The low levels of HeH₈⁹⁺ as a centred cube

Nucleus 1 (charge 2) is at the origin; nuclei 2–9 (charge 1) are 2 from the origin along (±1,±1,±1). They are held fixed. An electron in ℝ³, at distances r₁, …, r₉ from them, has H = −½Δ − 2/r₁ − 1/r₂ − … − 1/r₉ in atomic units. Which levels lie below −2.645, and in what order?

Bounds are rounded outwards (lower ones down, upper ones up). Gaps come from the printed bounds.

The point group Oh makes the sites within {2–9} equivalent. Its 10 symmetry sectors are named here by a function that belongs to each, about the centroid, (s) being the invariant one; (x²−y²) is 2-fold, and (x,y,z) and (xy) are 3-fold. The second level of (s) is called 2(s). One s orbital on each of the 9 sites spans 2×(s), (x,y,z), (xy) and (xyz).

The table gives the distances Rᵢⱼ and, from their unrounded values, the potential of the other charges Zⱼ and ⟨H⟩ (rounded up) in each nucleus's own 1s orbital.
site | to 1 | to 2–9 | Σ Zⱼ/Rᵢⱼ | 1s energy
1 | – | 2 (×8) | 4.00 | −5.99
2 | 2 | 2.31 (×3), 3.27 (×3), 4 | 3.47 | −3.86

By Birman–Schwinger, the levels below −(2.3)²/2 are as many as the eigenvalues above 2.3 of Σ ZᵢPᵢₙ/n, where Zᵢ is site i's charge and Pᵢₙ projects on its shell n of Sturmians (hydrogen orbitals with exponent 2.3) in the inner product of −½Δ + 2.645. Past shell N, replacing 1/n by 0 can only lower that count, and by 1/(N+1) only raise it. The larger count is finite once 10/(N+1) < 2.3, from N = 4 on. Interval arithmetic gives these numbers of levels in each sector, and of states in all:
N | (s) | (x,y,z) | (xy) | (x²−y²) | (xyz) | others | states | time
2 | ≥1 | ≥0 | ≥0 | ≥0 | ≥0 | ≥0 | ≥1 | 10 ms
3 | ≥1 | ≥0 | ≥0 | ≥0 | ≥0 | ≥0 | ≥1 | 10 ms
4 | 1–5 | 1–5 | 0–3 | 0–1 | 0–2 | 0–1 | 4–36 | 40 ms
6 | 2–3 | 1–2 | 1 | 1 | 0–1 | 0 | 10–15 | 60 ms
8 | 2 | 2 | 1 | 1 | 1 | 0 | 14 | 0.1 s
So exactly 14 states, not counting spin, lie below −2.645.

Moving the exponent from 2.3 until a count changes encloses each level E.
level | N=4 (0.1 s) | N=8 (0.2 s) | N=16 (3.2 s) | functions | last gap/(−E)
1(s) | [−6.75, −4.80] | [−6.07, −5.91] | [−6.008, −5.985] | 383 | 0.4%
2(s) | [−4.74, −2.59] | [−4.11, −3.96] | [−4.054, −4.035] | 383 | 0.5%
1(x,y,z) | [−4.56, −3.20] | [−4.283, −4.254] | [−4.2737, −4.2709] | 936 | 0.07%
2(x,y,z) | [−3.66, −1.50] | [−2.869, −2.785] | [−2.8513, −2.8466] | 936 | 0.2%
1(xy) | [−4.20, −2.24] | [−3.607, −3.534] | [−3.5847, −3.5776] | 916 | 0.2%
1(x²−y²) | [−3.47, −1.93] | [−3.161, −3.145] | [−3.15892, −3.15857] | 573 | 0.01%
1(xyz) | [−4.03, −1.45] | [−3.13, −2.96] | [−3.077, −3.062] | 360 | 0.5%
Of 19 pairs of levels in different sectors, these columns order 5, 19 and 19. N = 16 proves 1(s) < 1(x,y,z) < 2(s) < 1(xy) < 1(x²−y²) < 1(xyz) < 2(x,y,z). For the ground level, the first table's −5.99 is a better ceiling.

The first excitation, to 1(x,y,z), costs between 1.71 and 1.74.

With all lengths times 2, N = 16 gives 1(s) in [−4.05, −3.93], 1(x,y,z) in [−2.5139, −2.5092], 2(s) in [−2.526, −2.496], 1(xy) in [−2.275, −2.256], 1(x²−y²) in [−2.00943, −2.00899], 1(xyz) in [−2.177, −2.149] and 2(x,y,z) in [−2.123, −2.100]. So on the way 1(x²−y²) crosses 1(xyz) and 1(x²−y²) crosses 2(x,y,z).